Torsional levels of difluoroacetyl fluoride

Let φ be the H–C–C–O dihedral angle of difluoroacetyl fluoride (SMILES O=C(F)C(F)F). In cm⁻¹, on 2π-periodic functions,

H = −F d²/dφ² + V, F = 0.71, V = 234 − 45 cos φ − 21 cos 2φ − 190 cos 3φ + 22 cos 4φ.

V was fitted to MP2/def2-TZVPP energies along a relaxed scan (rms error 1 cm⁻¹), and F to the inverse reduced moment of inertia; the rounded numbers define H. Let E₀ < E₁ < … be the levels whose states are even in φ. Bound the ground level E₀ and the spacings above it, and find what they prove about the shape of difluoroacetyl fluoride. All claims are about this model, not about experiment.

Bounds, including derived ones, the tabulated min U and any figure marked "at least", are rounded outwards (lower ones down, upper ones up). Percentages come from the printed numbers.

Between 0° and 180°, V peaks at 65° (408.2) and 180° (470.0). The well at 0° has V = 0.000 and V″ = 1487.00, so its harmonic quantum is √(2·0.71·1487.00) = 45.951 and its harmonic ground level 22.976. The well at 122° has V = 64.525 and V″ = 1859.89, so its harmonic quantum is √(2·0.71·1859.89) = 51.391 and its harmonic ground level 90.221.

For any S(φ), Barta's inequality with exp S gives E₀ ≥ min U, where U = V − 0.71(S″ + S′²). A cosine series S makes U a polynomial in cos φ, whose minimum is checked by Sturm's theorem.

S = 10 cos φ gives U ≈ 198.5 − 37.9 cos φ + 14.5 cos 2φ − 190.0 cos 3φ + 22.0 cos 4φ, with the minima 7.1 at 0° and 9.1 at 121°.

S = 15.58 cos φ + 4.07 cos 2φ gives a U with the minima 22.5761 at 7° and 22.6124 at 116°.

S = 16.23559 cos φ + 5.083118 cos 2φ − 0.515858 cos 3φ gives a U with the minima 22.666991 at 0°, 22.667000 at 12° and 22.667027 at 112°.

cosines in S | best min U found | distance to the upper bound 22.667479, relative to the zero-point energy 22.7 | time
1 | 7.1 | 69% | 70 ms
2 | 22.576 | 0.40% | 100 ms
3 | 22.66699 | 0.0022% | 200 ms

Excited levels need another argument. Keep cos mφ for m ≤ M. Within the omitted waves H ≥ 0.71m², and only the first 4 of them couple back, so a finite matrix bounds every level from below. That floor passes E₁ only from m ≈ √(89.76/0.71) = 11.2. The upper ends are Ritz values, and the results after this table use M = 32. Rows that would repeat the one above are left out.

M | E₀ | E₁ | time
4 | [−41, 57] | [−19, 125] | 5 ms
8 | [−4, 28] | [22, 98] | 9 ms
12 | [21.4, 23.1] | [62, 91] | 10 ms
16 | [22.651, 22.681] | [89.728, 89.779] | 10 ms
20 | [22.66733, 22.66768] | [89.7608, 89.7626] | 20 ms
24 | [22.667477, 22.667480] | [89.761753, 89.761779] | 20 ms
28 | [22.667478, 22.667479] | [89.761763, 89.761764] | 20 ms

In this table Barta's bound with 3 cosines is passed at M = 20. The lowest harmonic level, 22.976, is too high by at least 0.30.

With E₁ in [89.761763, 89.761764], the spacing E₁ − E₀ is 67.094 to 67.095. The same truncation works in the other sector, where the bounds are subtracted before rounding. Among sin mφ, the lowest level is 44.697 to 44.698 above E₀. E₀ is about 385.5 below the lowest peak, at 65°.

Which levels belong to the well at 122°? A Ritz vector's residual, over the certified distance to the neighbouring levels, bounds the error in any probability (Davis–Kahan), here by 2×10⁻⁵. The weights from 65° to 180°, with its symmetric images, are:

level | energy | weight
E₀ | [22.667478, 22.667479] | ≤ 0.001
E₁ | [89.761763, 89.761764] | ≥ 0.999

So E₁ is the first of these levels to lie mostly in that range, and it is below the well's rim, 408.2. That conformer of difluoroacetyl fluoride is 67.094 to 67.095 cm⁻¹ above the ground level. Against the well at 0°, the minima alone would say 64.53, and the harmonic levels 67.25.

Gaps and ratios use the printed bounds unless stated. Intermediate decimals and uncertified values are each rounded from full precision, but the harmonic levels and the differences between wells use the printed ones.